Grand potential of free fermions on a two-dimensional net with coordination 7 at T = 1

The infinite net has sites A and B in each cell (r₁,r₂). The bonds are A–A(1,0), A–A(0,1), A–B, A–B(−1,0), A–B(0,−1), B–B(1,0), B–B(0,1) and their translates, where a bare letter means cell 0. Spinless fermions hop with the one-particle matrix h, whose elements are −1 on every bond, with site energies 2 on A and 0 on B measured from the chemical potential. With Boltzmann's constant 1, bound W = 1/2 − T ln 2 − Ω, where Ω is the grand potential per site.

Bounds are rounded outwards (lower ones down, upper ones up), and the gaps between them come from the printed numbers.

Over h's eigenvalues ε, Ω = ⟨ε⟩/2 − T⟨ln 2cosh(ε/2T)⟩. So W is the mean of g(x) = ln cosh((1/2)√x) over the spectrum of x = h². As a sum of T ln(1 + x/ν²) over Matsubara frequencies ν, g has derivatives of alternating sign. The absolute entries of h map the site weights (3, 2) to (24, 17), at most 17/2 times as much, so x ≤ 289/4.

Summing the squares in a row of hᵏ gives the diagonal of h²ᵏ.
At A, h²: 2² + 7×1² = 11; h⁴: 11² + 4² + 6×3² + 9×2² + 4×1² = 231; h⁶: 32² + 4×29² + 2×21² + 2×10² + 3×9² + 2×7² + 7×6² + 3×4² + 14×3² + 4×2² + 4×1² = 6257.
At B, h²: 7×1² = 7; h⁴: 7² + 4² + 2×3² + 9×2² + 8×1² = 127; h⁶: 2×21² + 4×19² + 3×9² + 2×7² + 8×6² + 5×4² + 14×3² + 4×2² + 4×1² = 3181.

For k = 0, 1, …, the moments mₖ = ⟨xᵏ⟩ begin 1, 9, 179, 4719, 141619, 4554899, 152877581, 5282827181. The means of (289/4 − x)xᵏ begin 253/4, 1885/4, 32855/4, 797315/4, 22708295/4, 704855487/4.

A Gauss, Radau or Lobatto rule replaces the spectrum by a few weighted nodes with the same moments up to order K, fixing none, one or both ends of x's range as nodes. The others are the roots of a polynomial that is orthogonal under the weight which vanishes at those ends. The rule integrates a Hermite interpolant of g, whose remainder has one sign, so rules with a node at 0 give lower bounds and the others upper bounds.
K = 1: Lobatto gives (253/289) g(0) + (36/289) g(289/4), so W ≥ 0.443.
   Gauss gives g(9), so W ≤ 0.856.
K = 2: Radau gives (98/179) g(0) + (81/179) g(179/9), so W ≥ 0.700.
   Radau gives 0.9761 g(1885/253) + 0.023911 g(289/4) ≈ 0.7173 + 0.0851, so W ≤ 0.803.
K = 3: Lobatto gives 0.5012 g(0) + 0.4932 g(6571/377) + 0.005588 g(289/4) ≈ 0 + 0.695 + 0.020, so W ≥ 0.715.
   Gauss, from the roots of 7x² − 222x + 745, gives 0.7847 g((111 − √7106)/7) + 0.2153 g((111 + √7106)/7) ≈ 0.3265 + 0.4205, so W ≤ 0.747.
K = 4: Radau, from the roots of 149x² − 6141x + 44012, gives 0.35022 g(0) + 0.51795 g(9.2372) + 0.13183 g(31.978) ≈ 0 + 0.4523 + 0.2818, so W ≥ 0.7341.
   Radau, from the roots of 67987x² − 1996986x + 6049825, gives 0.75493 g(3.4300) + 0.243932 g(25.9430) + 0.001138 g(289/4) ≈ 0.28584 + 0.45364 + 0.00405, so W ≤ 0.7436.
K = 5: Lobatto, from the roots of x² − 39.22x + 260.6, gives 0.3301 g(0) + 0.5212 g(8.477) + 0.1485 g(30.74) + 0.0002308 g(289/4) ≈ 0 + 0.4251 + 0.3093 + 0.0008, so W ≥ 0.7352.
   Gauss, from the roots of 7707x³ − 396053x² + 4763256x − 8345150, gives 0.60183 g(2.1055) + 0.306894 g(15.0015) + 0.0912726 g(34.2818) ≈ 0.146182 + 0.387920 + 0.204199, so W ≤ 0.7384.

Gaps are relative to the last row's midpoint, W ≈ 0.737, and some odd K are skipped.
K | W ≥ | W ≤ | gap/W
6 | 0.7368 | 0.7380 | 0.16%
7 | 0.73698 | 0.73734 | 0.049%
8 | 0.73717 | 0.73730 | 0.018%
10 | 0.737211 | 0.737228 | 0.0023%
12 | 0.7372166 | 0.7372187 | 0.00028%
13 | 0.73721685 | 0.73721759 | 0.00010%
These rules and 20 exact moments took 0.1 s. The high-temperature series begins 9/8 − 179/192 + 1573/960 − 2407523/645120 ≈ −1.901, with growing terms from the second on. At K = 8, knowing only x ≤ 289/2 gives W ≤ 0.73732, and having no ceiling W ≤ 0.73734, which multiply the gap by 1.2 and 1.3.

The derivatives of ½√x tanh(√x/2T) and of √x alternate too. At K = 13, the first gives the energy −0.6004222 ≤ ⟨H − μN⟩ ≤ −0.6004130 per site, hence for the entropy s = (⟨H − μN⟩ − Ω)/T, 0.3299418 ≤ s ≤ 0.3299518. The second gives −0.768 ≤ Ω ≤ −0.742 at T = 0.